Weighted cluster bounds for the spinless t–V model on a chain with hexagons and six sites per cell at n = 1/4

Spinless fermions move on an infinite one-dimensional lattice with sites A, B, C, D, E and F in each cell. Each cell's bonds, with the far end's cell offset in brackets, are of three types:
  α: A–C
  β: A–D, B–C, A–B(1), C–D(1)
  γ: B–F, D–E
Coordination numbers are 3 for A, B, C and D, and 1 for E and F.

  H = Σ_bonds [−t T_ij + V n_i n_j],

with T_ij = c†_i c_j + h.c. and n_i = c†_i c_i. Here t = 1 and V = 1. There are n = 1/4 fermions per site, or 3/2 per cell, and e is the ground-state energy per site. How well do clusters of 2 to 14 sites bound e from below?

Bounds are rounded outwards (lower ones down, upper ones up), and levels are rounded down unless marked “about”; a tiny safety margin can shift even round values. Unless stated otherwise, gaps and percentages come from the printed numbers.

Single bonds. Sharing each site's terms equally among its bonds writes H − μ Σ n_i, with μ = −3, as a sum of two-site operators h.
  α, 1 per cell (1 = A, 2 = C): h = −T_12 + n_1 n_2 + (n_1 + n_2). With N = 0 to 2 fermions the lowest levels are 0, 0 and 3.
  β, 4 per cell (1 = A, 2 = D): the same h as α.
  γ, 2 per cell (1 = B, 2 = F): h = −T_12 + n_1 n_2 + n_1 + 3 n_2. The levels are 0, 2 − √2 ≥ 0.5857 and 5.
A cell has ⟨Σ n_i⟩ = 1.5, so e ≥ [0 + 4 × (0) + 2 × (0) − 3 × 1.5]/6 = −0.7500.

Upper bounds come from trial states. Uncorrelated sites, filled at random, have energy 7/96. A Hartree–Fock state with about equal densities on equivalent sites gives e ≤ −0.4566. Matrix-product states of bond dimension 16, 40 and 100 give e ≤ −0.4585, −0.4605 and −0.4609. A gap is the distance from a lower bound to −0.4609, relative to the energy 7/96 + 0.4609 ≈ 0.5338 gained over the uncorrelated sites.

Anderson's clusters. Averaging a ground state over the lattice's symmetries keeps its energy and gives equivalent terms equal means. The equivalent sites are A ~ C, B ~ D and E ~ F. So if a cluster operator h has the same total coefficient, for each type of term, as one cell of H − μ Σ n_i, then 6e − 1.5μ = ⟨h⟩, which is at least the lowest level λ of h over all sectors of particle number. Each bound has its own best μ, and a cluster's means refer to a mixture of the lowest states of h with the right density. Several clusters (I, II, …) may share h, and then their λ add. In equal sharing, each of them counts once for every symmetric copy that it has per cell. The table gives the lower bound on e when each total is shared equally, and when the shares are optimized. Sites are named by position, so B1 is site B of cell 1.
row | sites | shape | bonds | largest sector | equal weights | optimized | gap | seconds
(a) | A0 B0 C0; A0 D0 E0 | path; path | 1α 1β; 1β 1γ | 3 | −0.7127 | −0.6667 | 39% | <0.1
(b) | A0 B0 C0 F0 | path | 1α 1β 1γ | 6 | −0.7547 | −0.6459 | 35% | <0.1
(c) | A0 B0 C0 D0 E0 | path | 1α 2β 1γ | 10 | −0.6085 | −0.6017 | 26% | <0.1
(d) | A0 B0 C0 F0 D1 | tree | 1α 2β 1γ | 10 | −0.5990 | −0.5458 | 16% | <0.1
(e) | A0 B0 C0 D0 E0 F0 | path | 1α 2β 2γ | 20 | −0.5965 | −0.5965 | 25% | <0.1
(f) | A0 B0 C0 A1 D1 E1 | tree | 1α 3β 1γ | 20 | −0.5764 | −0.5238 | 12% | <0.1
(g) | A0 C0 A1 B1 C1 D1 E1 | 6-ring, one dangling site | 2α 4β 1γ | 35 | −0.5614 | −0.5539 | 17% | <0.1
(h) | A0 B0 C0 F0 A1 D1 E1 | tree | 1α 3β 2γ | 35 | −0.5559 | −0.5120 | 9.6% | <0.1
(i) | A0 C0 A1 B1 C1 D1 E1 F1 | 6-ring, two dangling sites | 2α 4β 2γ | 70 | −0.5531 | −0.5531 | 17% | <0.1
(j) | A0 A1 B1 C1 F1 A2 D2 E2 | tree | 1α 4β 2γ | 70 | −0.5539 | −0.5077 | 8.8% | 0.1
(k) | A0 B0 C0 A1 B1 C1 D1 E1 F1 | 6-ring, three dangling sites | 2α 5β 2γ | 126 | −0.5428 | −0.5063 | 8.5% | 0.3
(l) | A0 B0 C0 D0 A1 B1 C1 D1 E1 F1 | 6-ring, four dangling sites | 2α 6β 2γ | 252 | −0.5359 | −0.5030 | 7.9% | 0.3
(m) | A0 C0 A1 B1 C1 D1 E1 F1 A2 B2 C2 D2 | two 6-rings, two dangling sites | 3α 8β 2γ | 924 | −0.5346 | −0.4979 | 6.9% | 1
(n) | A0 B0 C0 D0 A1 B1 C1 D1 E1 F1 B2 D2 | 6-ring, six dangling sites | 2α 8β 2γ | 924 | −0.5328 | −0.4926 | 5.9% | 0.7
(o) | A0 C0 A1 B1 C1 D1 E1 F1 A2 B2 C2 D2 E2 F2 | two 6-rings, four dangling sites | 3α 8β 4γ | 3432 | −0.5035 | −0.4843 | 4.4% | 3
(p) | A0 B0 C0 D0 A1 B1 C1 D1 E1 F1 A2 B2 D2 E2 | 6-ring, eight dangling sites | 2α 9β 3γ | 3432 | −0.5306 | −0.4849 | 4.5% | 12
With equal weights (b) loses to some smaller cluster. Optimized, (l) with 10 sites beats every equal-weight row. At equal size, optimized (h) beats (g), (j) beats (i) and (n) beats (m) despite having fewer bonds.

Number the sites as listed, from 1. Row (a) has bonds α 13, β 23 in I and β 12, γ 23 in II. Its optimized weights, at μ = −2, round to
  h on I = −T_13 − 2.26 T_23 + n_1 n_3 + 2 n_2 n_3 + 2.26 n_3 + 1.26 n_2.
  h on II = −1.74 T_12 − 2 T_23 + 2 n_1 n_2 + 2 n_2 n_3 + 1.74 n_1 + 2.74 n_2 + 4 n_3.
With 0, 1, 2, … fermions the lowest levels are about 0.00, −1.000, −0.33, 6.52 on I; 0.000, 0.000, 3.70, 12.48 on II. The proved minima give e ≥ [−1.0001 − 0.0001 − 2 × 1.5]/6 = −0.6667.

Row (d) has bonds α 13, β 23 35, γ 24. Its optimized weights, at μ = −0.75, round to
  h = −T_13 − 2.38 T_23 − 1.62 T_35 − 2 T_24 + n_1 n_3 + 2.8 n_2 n_3 + 1.2 n_3 n_5 + 2 n_2 n_4 − 0.3 n_1 + 1.8 n_3 + 1.72 n_2 − 0.22 n_5 + 1.5 n_4.
The levels are about 0.00, −2.147, −2.153, −2.158, 1.92, 11.50. The proved minimum gives e ≥ [−2.1578 − 0.75 × 1.5]/6 ≥ −0.5472. A separate certificate, not shown, has less rounded coefficients, and its own minimum over all particle numbers gives −0.5458.

Row (f) has bonds α 13, β 23 35 45, γ 56. Its optimized weights, at μ = −1.03, round to
  h = −T_13 − 0.93 T_23 − 2.47 T_35 − 0.6 T_45 − 2 T_56 + n_1 n_3 + 1.86 n_2 n_3 + 0.87 n_3 n_5 + 1.27 n_4 n_5 + 2 n_5 n_6 − 0.13 n_1 + 2.04 n_3 + 0.15 n_4 − 0.32 n_2 + 2.38 n_5 + 2.06 n_6.
The levels are about 0.00, −1.597, −1.598, −1.53, −0.52, 3.95, 13.18. The proved minimum gives e ≥ [−1.5979 − 1.03 × 1.5]/6 ≥ −0.5239. A separate certificate with less rounded coefficients gives −0.5238.

Row (j) has bonds α 24, β 13 34 47 67, γ 35 78. In its certificate, at μ = −1.01, h is the sum over rows of the coefficient times the average of the operators.
operators | equal share | mean at equal shares (uncertified) | optimized coefficient, rounded
T_ij on β bonds, total −4:
  T_13, T_67 | 1/2 | 0.64 | −0.5
  T_34, T_47 | 1/2 | 0.48 | −3.5
n_i n_j on β bonds, total 4:
  n_1 n_3, n_6 n_7 | 1/2 | 0.004 | 1.55
  n_3 n_4, n_4 n_7 | 1/2 | 0.05 | 2.45
n_i on A and C, total 2.02:
  n_1, n_6 | 1/2 | 0.29 | 0.11
  n_2 | 1/4 | 0.11 | −0.24
  n_4 | 1/4 | 0.32 | 2.15
The terms that leave no choice add −T_24 − 2(T_35 + T_78)/2 + n_2 n_4 + 2(n_3 n_5 + n_7 n_8)/2 + 2.02(n_3 + n_7)/2 + 2.02(n_5 + n_8)/2.
The levels are about 0.00, −1.531, −1.531, −1.532, −1.06, −0.48, 1.64, 5.49, 13.06. The proved minimum gives e ≥ [−1.5319 − 1.01 × 1.5]/6 ≥ −0.5079. A separate certificate with less rounded coefficients gives −0.5077. Equal weights let ⟨n_4⟩ exceed ⟨n_2⟩ by 0.21, and the optimum brings both to about 0.28.

Reweighting (j) gains 0.0462, or 50% of its gap at equal weights. By the unrounded bounds of separate runs, reweighting only n_i n_j gives 36% of that gain, only n_i gives 28% and only T_ij gives 16%. Reweighting all but n_i n_j gives over 99%, all but n_i gives 49% and all but T_ij gives 72%.

The gap 0.0468 of (j) splits among the terms of H by the difference of their uncertified means:
term | coefficient per site | mean in the bound | in the best trial state | part of the gap
T_ij on α bonds | −1/6 | 0.492 | 0.248 | 0.041
T_ij on β bonds | −2/3 | 0.467 | 0.446 | 0.014
T_ij on γ bonds | −1/3 | 0.407 | 0.442 | −0.012
n_i n_j on α bonds | 1/6 | 0.013 | 0.036 | 0.004
n_i n_j on β bonds | 2/3 | 0.027 | 0.028 | 0.001
n_i n_j on γ bonds | 1/3 | 0.004 | 0.001 | −0.001

Result: −0.4843 ≤ e ≤ −0.4609, a gap of 4.4%. The lower bound comes from row (o), by a separate certificate that is not shown.